Three biased qubits, and one mode with anisotropic coupling

With Pauli matrices X, Y, Z and an untruncated oscillator a, in units of a's quantum,
H = 0.1(X₁ + X₂ + X₃) + 0.25(Z₁ + Z₂ + Z₃) + a†a + [(X₁ + X₂ + X₃ − 0.5i(Y₁ + Y₂ + Y₃))a† + h.c.].
Bound the ground energy E from below, by sums of squares and by constraints on the ground state's moments.

Bounds are rounded outwards (lower ones down, upper ones up). Gaps and percentages come from the printed numbers.

H is real and commutes with permutations of the qubits. A Ritz state with up to 30 quanta gives E ≤ −9.37117245, which is S ≈ 8.56 below the uncoupled level at −0.808. Dropping the square A†A with A = X₁ + X₂ + X₃ − 0.5i(Y₁ + Y₂ + Y₃) + a leaves −3.75 + 0.1(X₁ + X₂ + X₃) − 0.75(Z₁ + Z₂ + Z₃) − 2(X₁X₂ + X₁X₃ + X₂X₃) − 0.5(Y₁Y₂ + Y₁Y₃ + Y₂Y₃), so E ≥ −10.4072, a gap of 0.12 S.

Any other squares A†A may be dropped too, if what remains acts on the qubits alone. Letting A combine a, a† and qubit operators of the same symmetry gives −9.3966, closing 98% of that gap. No single further pair of terms, a symmetrized Pauli operator times a lowering and a raising operator, gains much.

Pruned and rounded, such a certificate is H = R + Σ Qᵢⱼvᵢ†vⱼ, with Q positive semidefinite and given by its lower triangle:
v = (X₁ + X₂ + X₃, i(Y₁ + Y₂ + Y₃), X₁Z₂ + Z₁X₂ + X₁Z₃ + Z₁X₃ + X₂Z₃ + Z₂X₃, iY₁Y₂Y₃, Z₁Z₂Z₃, a, a†),
Q = [1.006; −0.104, 0.522; 0.005, −0.254, 0.128; −0.001, −0.001, 0.001, 0.002; 0, −0.012, 0.006, 0, 0.002; 0.906, −0.297, 0.105, −0.001, 0.005, 0.9; 0.094, 0.203, −0.105, −0.001, −0.005, 0, 0.1].
Expanding reproduces H's terms with oscillators, here up to adjoints and relabelling:
X₁a: 0.906 + 0.094 = 1
iY₁a: 0.297 + 0.203 = 0.5
a†a: 0.9 + 0.1 = 1
X₁Z₂a: 0.105 − 0.105 = 0
iY₁Y₂Y₃a: 0.001 − 0.001 = 0
Z₁Z₂Z₃a: 0.005 − 0.005 = 0
What remains is R = −5.456 + 0.1(X₁ + X₂ + X₃) + 0.022(Z₁ + Z₂ + Z₃) − 1.252(X₁X₂ + X₁X₃ + X₂X₃) − 1.298(Y₁Y₂ + Y₁Y₃ + Y₂Y₃) − 1.272(Z₁Z₂ + Z₁Z₃ + Z₂Z₃) − 0.02(X₁X₂Z₃ + X₁Z₂X₃ + Z₁X₂X₃) + 0.024(X₁Z₂Z₃ + Z₁X₂Z₃ + Z₁Z₂X₃) − 0.002(Y₁Y₂Z₃ + Y₁Z₂Y₃ + Z₁Y₂Y₃), whose lowest eigenvalue gives E ≥ −9.525. This short version closes 85% of the first gap.

Allowing every A that is linear in the oscillator is the same as minimizing ⟨H⟩ over moments of degree 2 with all ⟨A†A⟩ ≥ 0, and gives −9.37117302. An eigenstate also has ⟨[H, O]⟩ = 0.
A ground state has ⟨O†[H, O]⟩ ≥ 0 as well, since O cannot lower its energy. One case limits the fourth moment:
O = a²: ⟨2(X₁a†²a + X₂a†²a + X₃a†²a) − i(Y₁a†²a + Y₂a†²a + Y₃a†²a) + 2a†²a²⟩ ≤ 0.

In the table O runs over the products whose commutator fits the degree, and ⟨Oᵢ†[H, Oⱼ]⟩ is a positive matrix. A row keeps the bound from a subset of its constraints if that came out higher.
constraints | moments | lower bound | gap/S | time
degree 2: squares | 65 | −9.37117302 | 6.7e-8 | 20 ms
and [H, O] | 65 | −9.37117251 | 7.0e-9 | 20 ms
and O†[H, O] | 65 | −9.37117251* | 7.0e-9 | 0.1 s
degree 4: squares alone | 158 | −9.37117302 | 6.7e-8 | 0.1 s
and O†[H, O] for O = a² | 158 | −9.37117286 | 4.8e-8 | 0.2 s
and [H, O] | 158 | −9.37117251 | 7.0e-9 | 0.2 s
and O†[H, O] | 158 | −9.37117251* | 7.0e-9 | 5 s
*Proved, but the solver was too inaccurate to tell whether these constraints give more.
Squares of degree 4 alone gain nothing, as their quartic terms cannot cancel. The solver's residuals are bounded with the ground state's ‖aᵏψ‖ ≤ 4.5ᵏ, which follows from taking those powers for O.

With ⟨H⟩ held below the Ritz bound, the sixth row encloses these moments of the equal mixture of ground states:
moment | first row's optimum (uncertified) | proved
⟨X₁⟩ | −0.996 | [−0.9962, −0.9961]
⟨Z₁⟩ | −0.029 | [−0.0286, −0.0285]
⟨X₁a⟩ | −2.977 | [−2.9768, −2.9767]
⟨iY₁a⟩ | −0.044 | [−0.0437, −0.0436]
⟨a²⟩ | 8.865 | [8.8647, 8.8648]
⟨a†a⟩ | 8.940 | [8.9402, 8.9403]